Intermediate Hamiltonians for a potential that changes its power in two dimensions

In the continuum in two dimensions, H = −∇² + V(r) (ħ = 1, mass ½), with V(r) = 4r⁴/(1 + r²). Bound the lowest level E with |m| = 1 and with |m| = 2, by splitting off a solvable harmonic Hamiltonian H₀ and projecting the rest on N functions. Errors, in brackets, are relative to the kinetic energy.

Bounds are rounded outwards (lower ones down, upper ones up). Errors come from the printed numbers.

Write H = H₀ + W with W > 0. By Cauchy–Schwarz, W ≥ Σ|i⟩(B⁻¹)ᵢⱼ⟨j| for any N functions, where Bᵢⱼ = ⟨i|1/W|j⟩. Bazley takes H₀'s lowest eigenstates, so the levels are bounded below by those of an N×N matrix, but capped at the first level of H₀ that is left out. Ritz's upper bound uses ⟨i|W|j⟩ in place of B⁻¹. Integrals and eigenvalues are enclosed in interval arithmetic, and errors are measured from the middle of a validated node count's interval. The tables give that matrix's lowest eigenvalue, the cap, and the resulting bounds.

For |m| = 1, 6.16586406 < E < 6.16586408, with a kinetic energy near 3.58, and the next level is between 13.736323 and 13.736324, with a kinetic energy near 7.63. The base potential 4r² − 4.1 leaves W = 0.1(41 + r²)/(1 + r²). H₀'s levels begin 3.9, 11.9 and 19.9, and its first two reduced radial functions are r^(3/2) e^(−r²) and (1 − r²)r^(3/2) e^(−r²). In the first, ⟨1/W⟩ ≈ 0.4735509, whose inverse 2.11171 replaces ⟨W⟩ ≈ 2.31874. For N = 2, with normalized functions, B ≈ [[0.4735509, −0.1567807], [−0.1567807, 0.6877021]] and B⁻¹ ≈ [[2.28410, 0.520725], [0.520725, 1.57283]].
N | matrix's lowest | cap | lower | Ritz | lower, next level
1 | 6.012 | 11.9 | 6.01 (4.4%) | 6.219 (1.5%) | 11.90 (24%)
2 | 6.1471 | 19.9 | 6.147 (0.53%) | 6.1683 (0.068%) | 13.50 (3.1%)
3 | 6.16234 | 27.9 | 6.1623 (0.10%) | 6.16614 (0.0077%) | 13.697 (0.52%)
4 | 6.165023 | 35.9 | 6.16502 (0.024%) | 6.165911 (0.0013%) | 13.7274 (0.12%)
6 | 6.1657904 | 51.9 | 6.165790 (0.0021%) | 6.1658666 (0.000071%) | 13.73556 (0.010%)

Lowering the base to 4r² − 16 makes W more nearly constant, but lowers the caps. In its lowest state, ⟨1/W⟩ ≈ 0.0704862, whose inverse 14.1872 replaces ⟨W⟩ ≈ 14.2187. For N = 2, with normalized functions, B ≈ [[0.070486233, −0.0031095591], [−0.0031095591, 0.073072312]] and B⁻¹ ≈ [[14.213852, 0.60486401], [0.60486401, 13.710814]].
N | matrix's lowest | cap | lower | Ritz | lower, next level
1 | 6.1872 | 0 | 0.00 (172%) | 6.219 (1.5%) | 0.0 (180%)
2 | 6.165364 | 8 | 6.16536 (0.014%) | 6.1683 (0.068%) | 8.00 (75%)
3 | 6.1656397 | 16 | 6.16563 (0.0065%) | 6.16614 (0.0077%) | 13.7351 (0.016%)
4 | 6.1657977 | 24 | 6.165797 (0.0019%) | 6.165911 (0.0013%) | 13.73576 (0.0074%)
6 | 6.16585737 | 40 | 6.1658573 (0.00019%) | 6.1658666 (0.000071%) | 13.736259 (0.00085%)
The cap sets the lower bound on E at N = 1.
The lowered base gives the better lower bound on E at N = 2, 3, 4 and 6.

For |m| = 2, 9.74402427 < E < 9.74402428, with a kinetic energy near 5.57, and the next level is between 17.495729 and 17.495730, with a kinetic energy near 9.63. With the base 4r² − 4.1, H₀'s levels begin 7.9, 15.9 and 23.9, and its first two reduced radial functions are r^(5/2) e^(−r²) and (1 − 2r²/3)r^(5/2) e^(−r²). In the first, ⟨1/W⟩ ≈ 0.584412, whose inverse 1.71112 replaces ⟨W⟩ ≈ 1.88126. For N = 2, with normalized functions, B ≈ [[0.584412, −0.187646], [−0.187646, 0.791330]] and B⁻¹ ≈ [[1.85214, 0.439193], [0.439193, 1.36784]].
N | matrix's lowest | cap | lower | Ritz | lower, next level
1 | 9.611 | 15.9 | 9.61 (2.4%) | 9.782 (0.68%) | 15.90 (17%)
2 | 9.7266 | 23.9 | 9.726 (0.32%) | 9.7460 (0.035%) | 17.29 (2.1%)
3 | 9.74063 | 31.9 | 9.7406 (0.061%) | 9.74427 (0.0044%) | 17.459 (0.38%)
4 | 9.743195 | 39.9 | 9.74319 (0.015%) | 9.744067 (0.00077%) | 17.4871 (0.090%)
6 | 9.7439496 | 55.9 | 9.743949 (0.0014%) | 9.7440267 (0.000044%) | 17.49498 (0.0078%)

Lowering the base to 4r² − 16 makes W more nearly constant, but lowers the caps. In its lowest state, ⟨1/W⟩ ≈ 0.0726850, whose inverse 13.7580 replaces ⟨W⟩ ≈ 13.7813. For N = 2, with normalized functions, B ≈ [[0.072685023, −0.0027625457], [−0.0027625457, 0.074295247]] and B⁻¹ ≈ [[13.777463, 0.51229215], [0.51229215, 13.478860]].
N | matrix's lowest | cap | lower | Ritz | lower, next level
1 | 9.7580 | 4 | 4.00 (103%) | 9.782 (0.68%) | 4.0 (140%)
2 | 9.743535 | 12 | 9.74353 (0.0089%) | 9.7460 (0.035%) | 12.00 (57%)
3 | 9.743816 | 20 | 9.74381 (0.0038%) | 9.74427 (0.0044%) | 17.4946 (0.012%)
4 | 9.7439615 | 28 | 9.743961 (0.0011%) | 9.744067 (0.00077%) | 17.49520 (0.0055%)
6 | 9.74401771 | 44 | 9.7440177 (0.00012%) | 9.7440267 (0.000044%) | 17.495668 (0.00064%)
The cap sets the lower bound on E at N = 1.
The lowered base gives the better lower bound on E at N = 2, 3, 4 and 6.